Uncertainty principles compared for a Coulomb-plus-quartic potential in two dimensions

(a) A particle in two dimensions has H = −∇² + V with V = 4r⁴ − 4/r (ħ²/2m = 1). E₀ is its lowest energy with angular momentum ℓ = 1. Find which inequalities for the kinetic energy T bound E₀, and how well.
(b) As in (a), with ℓ = 3.

Bounds are rounded outwards (lower ones down, upper ones up). Gaps and percentages come from the rounded numbers as printed.

(a) Writing ψ = re^(iθ)f(r) makes f a radial function in 4 dimensions, with ∇²f = f″ + 3f′/r and weight r³.

The radial field r^q has divergence (q + 3)r^(q − 1), so Cauchy–Schwarz gives 4T⟨r^(2q)⟩ ≥ (q + 3)²⟨r^(q − 1)⟩². The power means ⟨r^k⟩^(1/k) grow with k.

Hardy, q = −1. T ≥ ⟨1/r²⟩, so H ≥ U = 4r⁴ − 4/r + 1/r², and
  r²(U + 23/6) = 4r⁶ + 23r²/6 − 4r + 1 = (r − 1/2)²(4r⁴ + 4r³ + 3r² + 2r + 1) + (49/12)(r − 3/7)² ≥ 0
gives E₀ ≥ −23/6 > −3.84.

Coulomb, q = 0. With s = 1/⟨1/r⟩, T ≥ 9/(4s²), while ⟨r⁴⟩ ≥ s⁴ and ⟨1/r⟩ = 1/s. So ⟨H⟩ ≥ F = 4s⁴ − 4/s + 9/(4s²), and
  s²(F + 1/4) = 4s⁶ + s²/4 − 4s + 9/4 = (s − 2/3)²(4s⁴ + 16s³/3 + 16s²/3 + 128s/27 + 713/324) + 2(s − 257/324)² + 713/52488 ≥ 0
gives E₀ ≥ −1/4 = −0.25.

Heisenberg, q = 1. With s = √⟨r²⟩, T ≥ 4/s². But ⟨1/r⟩ ≥ 1/s points the wrong way for −4/r, so the minimum of 4s⁴ − 4/s + 4/s², about 2.879, is not shown to be a bound. Numerically it lies above E₀.

Sharing T. A share α holds off the attraction, as αT − 4⟨1/r⟩ ≥ −16/(9α) by q = 0, and the rest uses q = 1, with s = √⟨r²⟩ and T ≥ 4/s². The best share is near 0.52. For α = 1/2 the rest is at least F = 4s⁴ + 2/s², and
  s²(F − 19/4) = 4s⁶ − 19s²/4 + 2 = (s² − 5/8)²(4s² + 39/8) + (1/8)(s² − 7/8)² ≥ 0
gives E₀ ≥ −32/9 + 19/4 = 43/36 > 1.19.

Upper bound. The mean energy of any trial state is at least E₀. The state f = e^(−a²r²/2) has ⟨rⁿ⁺²⟩/⟨rⁿ⟩ = (n + 4)/(2a²) and ⟨r⟩ = 3√π/(4a), and kinetic energy 2a². So ⟨H⟩ = 2a² + 24/a⁴ − 2√π·a, which has a minimum near a = 1.89, and a = 11/6 gives E₀ ≤ 121/18 + 31104/14641 − 11√π/3 < 2.35.

So 1.19 ≤ E₀ ≤ 2.35, a gap of 16% of the kinetic energy (7.26). Numerically (uncertified) E₀ ≈ 2.255. On the same scale the lower bounds −3.84, −0.25 and 1.19 miss it by 84%, 35% and 15%, and the upper by 1.3%.

(b) Writing ψ = r³e^(3iθ)f(r) makes f a radial function in 8 dimensions, with ∇²f = f″ + 7f′/r and weight r⁷.

The radial field r^q has divergence (q + 7)r^(q − 1), so Cauchy–Schwarz gives 4T⟨r^(2q)⟩ ≥ (q + 7)²⟨r^(q − 1)⟩².

Hardy, q = −1. T ≥ 9⟨1/r²⟩, so H ≥ U = 4r⁴ − 4/r + 9/r², and
  r²(U − 71/8) = 4r⁶ − 71r²/8 − 4r + 9 = (r − 1)²(4r⁴ + 8r³ + 12r² + 16r + 1) + (81/8)(r − 8/9)² ≥ 0
gives E₀ ≥ 71/8 = 8.875.

Coulomb, q = 0. With s = 1/⟨1/r⟩, T ≥ 49/(4s²), while ⟨r⁴⟩ ≥ s⁴ and ⟨1/r⟩ = 1/s. So ⟨H⟩ ≥ F = 4s⁴ − 4/s + 49/(4s²), and
  s²(F − 145/12) = 4s⁶ − 145s²/12 − 4s + 49/4 = s(s − 21/20)²(4s³ + 42s²/5 + 1323s/100 + 9261/500) + (293443/24000)(s − 1)² + 19847s/600000 + 557/24000 ≥ 0
gives E₀ ≥ 145/12 > 12.083.

Heisenberg, q = 1. With s = √⟨r²⟩, T ≥ 16/s². But ⟨1/r⟩ ≥ 1/s points the wrong way for −4/r, so the minimum of 4s⁴ − 4/s + 16/s², about 15.44, is not shown to be a bound.

Sharing T. A share α holds off the attraction, as αT − 4⟨1/r⟩ ≥ −16/(49α) by q = 0, and the rest uses q = 1, with s = √⟨r²⟩ and T ≥ 16/s². The best share is near 0.16. For α = 1/6 the rest is at least F = 4s⁴ + 40/(3s²), and
  s²(F − 101/6) = 4s⁶ − 101s²/6 + 40/3 = 4s²(s² − 5/4)² + 10(s² − 277/240)² + 71/5760 ≥ 0
gives E₀ ≥ −96/49 + 101/6 = 4373/294 > 14.874.

Upper bound. The state f = e^(−a²r²/2) has ⟨rⁿ⁺²⟩/⟨rⁿ⟩ = (n + 8)/(2a²) and ⟨r⟩ = 35√π/(32a), and kinetic energy 4a². So ⟨H⟩ = 4a² + 80/a⁴ − 5√π·a/4, which has a minimum near a = 1.90, and a = 15/8 gives E₀ ≤ 225/16 + 65536/10125 − 75√π/32 < 16.382.

So 14.874 ≤ E₀ ≤ 16.382, a gap of 11% of the kinetic energy (14.3). Numerically (uncertified) E₀ ≈ 16.3084. On the same scale the lower bounds 8.875, 12.083 and 14.874 miss it by 52%, 30% and 10%, and the upper by 0.51%.